OHe⁹⁺ at a bond length of 0.6: bounding the mean distance from the nucleus of charge 2 from both sides by a moment bootstrap

An electron moves around two fixed nuclei on the z axis: A, of charge 8, at z = −0.3, and B, of charge 2, at z = 0.3. Its distances are a from A and b from B. E is the ground-state energy. In atomic units, without the constant Coulomb energy between A and B,
  H = −∇²/2 + V, with V = −8/a − 2/b.
Take it as known from a trial state that E ≤ −35.353. The trial state's other means are not bounds, however. The task is to bound the mean distance from the nucleus of charge 2 in the exact state, without a basis set.

The configurations are |a − b| ≤ 0.6 ≤ a + b. Let c = (a² + b² − 0.36)/(2ab), the cosine of the angle between the directions to A and B. The lowest state is unique and has no nodes, so it is a function of a and b. With Δ = ∇²,
  |∇a|² = 1, |∇b|² = 1, ∇a·∇b = c, Δa = 2/a, Δb = 2/b.
The quantity to bound is the mean of O = b. In the trial state, which comes from a large variational calculation, this mean is about 0.620 (computed).

Let ψ be the lowest state, ⟨X⟩ the mean of X with weight |ψ|², and g = ∇ ln ψ. For any function f, ⟨f(H − E)⟩ = 0, which after integrating by parts reads
  ⟨f|g|²/2 + f(V − E) − Δf/4⟩ = 0.
For any vector field Y, integrating by parts gives
  ⟨Y·g + div Y/2⟩ = 0,
where div(h∇v) = ∇h·∇v + hΔv. Here Y and ∇f must stay bounded near the charges, have no jumps, and grow at most like a power, so that no boundary term is left. The bootstrap keeps a few of these identities, forgets that they come from a wave function, and allows any probability distribution of the configuration and of g that satisfies them. The bound is the most extreme mean of any allowed distribution. An identity that this distribution already satisfies can't improve it alone. One that it violates may not either, if other distributions tie with it. To prove a bound, add the identities with multipliers, so that f and Y become sums. Completing the square in g gives
  ⟨f(V − E) − Δf/4 + div Y/2 − |Y|²/(2f)⟩ ≤ 0, provided that f ≥ 0.
As f ≥ 0, this stays true with E raised to −35.353. Call the function in these brackets U. Then if O + U ≥ C everywhere, ⟨O⟩ ≥ C, and if O − U ≤ C everywhere, ⟨O⟩ ≤ C. “Proved” means that this was verified rigorously for all configurations by Bernstein subdivision. Proved bounds are rounded outwards. Limits are for ε → 0⁺, and a vanishing probability can still add to a mean that is large there. The distributions are rounded, so they meet even the kept identities only to within about 3% of their terms.

Each round scans a list of 26 simple identities for single additions, taking each f with its matching Y. It also looks for groups, by adding all the identities up to some degree and, if they gain, dropping the least useful in turn. It sets aside additions that gain too little, are numerically doubtful, or would bring more than 6 new identities or 14 in all. Of the rest it keeps the one with the largest estimate of ln(old gap/new gap)/(n + 1), even if another has a better bound. Here n is the number of identities added, and the gap is to the trial state's mean of O. Any other additions shown are picked afterwards, and only if their bounds are worse and don't nearly tie. The tests on the distributions also come afterwards, and play no part in the choice.

First the lower bound. Start with (1), (2) and (3):
  (1) f = 1: ⟨|g|²⟩/2 − 8⟨1/a⟩ − 2⟨1/b⟩ − E = 0.
  (2) Y = ∇a: ⟨∇a·g⟩ + ⟨1/a⟩ = 0.
  (3) Y = ∇b: ⟨∇b·g⟩ + ⟨1/b⟩ = 0.
With f = 0.0007 and Y = 0.006∇a + 0.006∇b, ⟨O⟩ ≥ 0.05 is proved.

Round 1. Some of the candidate identities:
  (4) f = a²: ⟨a²|g|²⟩/2 − 3/2 − 2⟨a²/b⟩ − 8⟨a⟩ − E⟨a²⟩ = 0.
  (5) Y = a²∇a: ⟨a²∇a·g⟩ + 2⟨a⟩ = 0.
  (6) Y = a²∇b: ⟨a²∇b·g⟩ + ⟨a²/b⟩ + ⟨ac⟩ = 0.
  (7) f = a: ⟨a|g|²⟩/2 − ⟨1/a⟩/2 − 8 − 2⟨a/b⟩ − E⟨a⟩ = 0.
  (8) Y = a∇a: ⟨a∇a·g⟩ + 3/2 = 0.
  (9) Y = a∇b: ⟨a∇b·g⟩ + ⟨a/b⟩ + ⟨c⟩/2 = 0.
  (10) f = b: ⟨b|g|²⟩/2 − ⟨1/b⟩/2 − 2 − 8⟨b/a⟩ − E⟨b⟩ = 0.
  (11) Y = b∇a: ⟨b∇a·g⟩ + ⟨b/a⟩ + ⟨c⟩/2 = 0.
  (12) Y = b∇b: ⟨b∇b·g⟩ + 3/2 = 0.
  (13) f = ab: ⟨ab|g|²⟩/2 − ⟨a/b⟩/2 − ⟨b/a⟩/2 − 2⟨a⟩ − 8⟨b⟩ − ⟨c⟩/2 − E⟨ab⟩ = 0.
  (14) Y = ab∇a: ⟨ab∇a·g⟩ + 3⟨b⟩/2 + ⟨ac⟩/2 = 0.
  (15) Y = ab∇b: ⟨ab∇b·g⟩ + 3⟨a⟩/2 + ⟨bc⟩/2 = 0.
Adding identities to those kept so far would give (computed):
  (7), (8) and (9): ⟨O⟩ ≥ 0.53
  (10), (11) and (12): ⟨O⟩ ≥ 0.48
  (13), (14) and (15): ⟨O⟩ ≥ 0.16
  (4), (5) and (6): ⟨O⟩ ≥ 0.55
Keep (4), (5) and (6). Leaving one of them out would give, for example (computed):
  (4) and (5) alone: ⟨O⟩ ≥ 0.34
  (4) and (6) alone: ⟨O⟩ ≥ 0.54
With f = 0.0368 + 0.006a² and Y = (0.3 − 0.3a²)∇a + (0.02 + 0.35a²)∇b, ⟨O⟩ ≥ 0.549 is proved.

Round 2. Adding identities to those kept so far would give (computed):
  (13), (14) and (15): ⟨O⟩ ≥ 0.584
  (10): ⟨O⟩ ≥ 0.596
  (8): ⟨O⟩ ≥ 0.564
  (11): ⟨O⟩ ≥ 0.594
Keep (10). With f = 0.04734 − 0.0137b + 0.0028a² and Y = (0.313 − 0.2a²)∇a + (0.0186 + 0.2a²)∇b, ⟨O⟩ ≥ 0.594 is proved.
The allowed distribution with the smallest ⟨O⟩ is about this one (computed), which no wave function has:
  probability 0.4603 at a = 0.18, b = 0.43 (on the side of A), with g = −7.38∇a − 0.6∇b
  probability 0.39 at a = 0.079, b = 0.679 (on the axis, on the side of A), with g = −8.19∇a − 0.52∇b
  probability 0.13 at a = 0.3, b = 0.9 (on the axis, on the side of A), with g = −8.37∇a − ∇b
  probability 0.015 at a = 0.38, b = 0.98 (on the axis, on the side of A), with g = −8.28∇a − 1.4∇b
  probability 0.004 at a = 0.62, b = 0.02 (on the axis, on the side of B), with g = −4.9∇a − 1.98∇b
  probability 0.0007 at a = 2.75, b = 2.86 (on the side of A), with g = 40.9∇a − 52.2∇b

Round 3. Some of the candidate identities, tested on this distribution with E = −35.353:
  (9) as above.
    Here the left side is −0.216 + 0.412 + 0.058 ≈ 0.254.
  (15) as above.
    Here the left side is −0.412 + 0.244 + 0.108 ≈ −0.060.
Adding identities to those kept so far would give (computed):
  (9): ⟨O⟩ ≥ 0.5984
  (15): ⟨O⟩ ≥ 0.5993
Keep (15). With f = 0.0502 − 0.0195b + 0.003a² and Y = (0.308 − 0.13a²)∇a + (0.0214 + 0.2a² − 0.08ab)∇b, ⟨O⟩ ≥ 0.599 is proved.
One more round was tried, but did not end in a better proved bound.

Now the upper bound. Start with (1), (2) and (3).
No bound is found with these alone, so the search first adds (16), (17) and (18):
  (16) f = b²: ⟨b²|g|²⟩/2 − 3/2 − 8⟨b²/a⟩ − 2⟨b⟩ − E⟨b²⟩ = 0.
  (17) Y = b²∇a: ⟨b²∇a·g⟩ + ⟨b²/a⟩ + ⟨bc⟩ = 0.
  (18) Y = b²∇b: ⟨b²∇b·g⟩ + 2⟨b⟩ = 0.
With f = 0.00152 + 0.057b² and Y = (0.041 + 0.38b²)∇a + (0.0032 + 0.034b²)∇b, ⟨O⟩ ≤ 0.6341 is proved.
The allowed distribution with the largest ⟨O⟩ is about this one (computed), which no wave function has:
  probability 0.668 at a = 0.15, b = 0.658 (on the side of A), with g = −7.84∇a − 0.68∇b
  probability 0.23 at a = 0.075, b = 0.525 (between A and B, on the side of A), with g = −8.46∇a − 0.73∇b
  probability 0.098 at a = 0.146, b = 0.746 (on the axis, on the side of A), with g = −7.6∇a − 0.67∇b
  probability 0.004 at a = 0.63, b = 0.03 (on the axis, on the side of B), with g = −26.3∇a − 2.1∇b
  probability 0.44ε at a = 0.6 + ε, b = ε (at B), with g = −27∇a − 2.1∇b

Round 1. Some of the candidate identities, tested on this distribution with E = −35.353:
  (8) as above.
    Here the left side is −1.14 + 1.50 ≈ 0.36.
  (12) as above.
    Here the left side is −1.64 + 1.50 ≈ −0.14.
  (7) as above.
    Here the left side is 5.38 − 4.10 − 8.00 − 1.10 + 4.75 ≈ −3.07.
  (10) as above.
    Here the left side is 20.9 − 1.1 − 2.0 − 40.3 + 22.4 ≈ −0.1.
  (11) as above.
    Here the left side is −5.13 + 5.04 + 0.10 ≈ 0.01.
Adding identities to those kept so far would give (computed):
  (8): ⟨O⟩ ≤ 0.6318
  (10), (11) and (12): ⟨O⟩ ≤ 0.6309
  (7) and (12): ⟨O⟩ ≤ 0.6278
Keep (7) and (12). Leaving one of them out would give, for example (computed):
  (12) alone: ⟨O⟩ ≤ 0.6321
  (7) alone: ⟨O⟩ ≤ 0.6316
With f = 0.00866 − 0.00118a + 0.0438b² and Y = (0.098 + 0.27b²)∇a + (0.01596 − 0.05b + 0.06b²)∇b, ⟨O⟩ ≤ 0.6281 is proved.
The allowed distribution with the largest ⟨O⟩ is about this one (computed), which no wave function has:
  probability 0.407 at a = 0.204, b = 0.595 (on the side of A), with g = −8.09∇a − 0.31∇b
  probability 0.33 at a = 0.155, b = 0.755 (on the axis, on the side of A), with g = −7.53∇a − 0.37∇b
  probability 0.23 at a = 0.0585, b = 0.5415 (between A and B, on the side of A), with g = −8.27∇a − 0.3∇b
  probability 0.019 at a = 0.73, b = 0.13 (on the axis, on the side of B), with g = −12∇a − 1.2∇b
  probability 0.014 at a = 1.3, b = 0.7 (on the axis, on the side of B), with g = −8.06∇a − 0.36∇b
  probability 0.11ε at a = 0.6 + ε, b = ε (at B), with g = −12.3∇a − 2∇b

Round 2. Some of the candidate identities, tested on this distribution with E = −35.353:
  (8) as above.
    Here the left side is −1.52 + 1.50 ≈ −0.02.
  (11) as above.
    Here the left side is −5.05 + 4.93 + 0.10 ≈ −0.02.
  (9) as above.
    Here the left side is −0.758 + 0.431 + 0.096 ≈ −0.231.
  (13) as above.
    Here the left side is 3.68 − 0.22 − 2.47 − 0.36 − 5.03 − 0.10 + 3.88 ≈ −0.62.
  (14) as above.
    Here the left side is −0.896 + 0.942 + 0.041 ≈ 0.087.
  (15) as above.
    Here the left side is −0.452 + 0.270 + 0.086 ≈ −0.096.
  (10) as above.
    Here the left side is 20.3 − 0.9 − 2.0 − 39.5 + 22.2 ≈ 0.1.
Adding identities to those kept so far would give (computed):
  (8): ⟨O⟩ ≤ 0.6274
  (11): no gain (meaning under about 1% of what is left to gain)
  (8), (9), (13), (14) and (15): ⟨O⟩ ≤ 0.6216
  (10) and (11): no gain
Keep (8), (9), (13), (14) and (15). Leaving one of them out would give, for example (computed):
  (8), (9), (13) and (14) alone: ⟨O⟩ ≤ 0.6232
  (8), (9), (13) and (15) alone: ⟨O⟩ ≤ 0.6260
With f = 0.060427 − 0.0919a + 0.1412ab + 0.01921b² and Y = (0.4794 − 0.75a + 1.16ab + 0.155b²)∇a + (0.00107 + 0.093a − 0.016b − 0.05ab + 0.02b²)∇b, ⟨O⟩ ≤ 0.62171 is proved.
One more round was tried, but did not end in a better proved bound.

Together, 0.599 ≤ ⟨O⟩ ≤ 0.62171.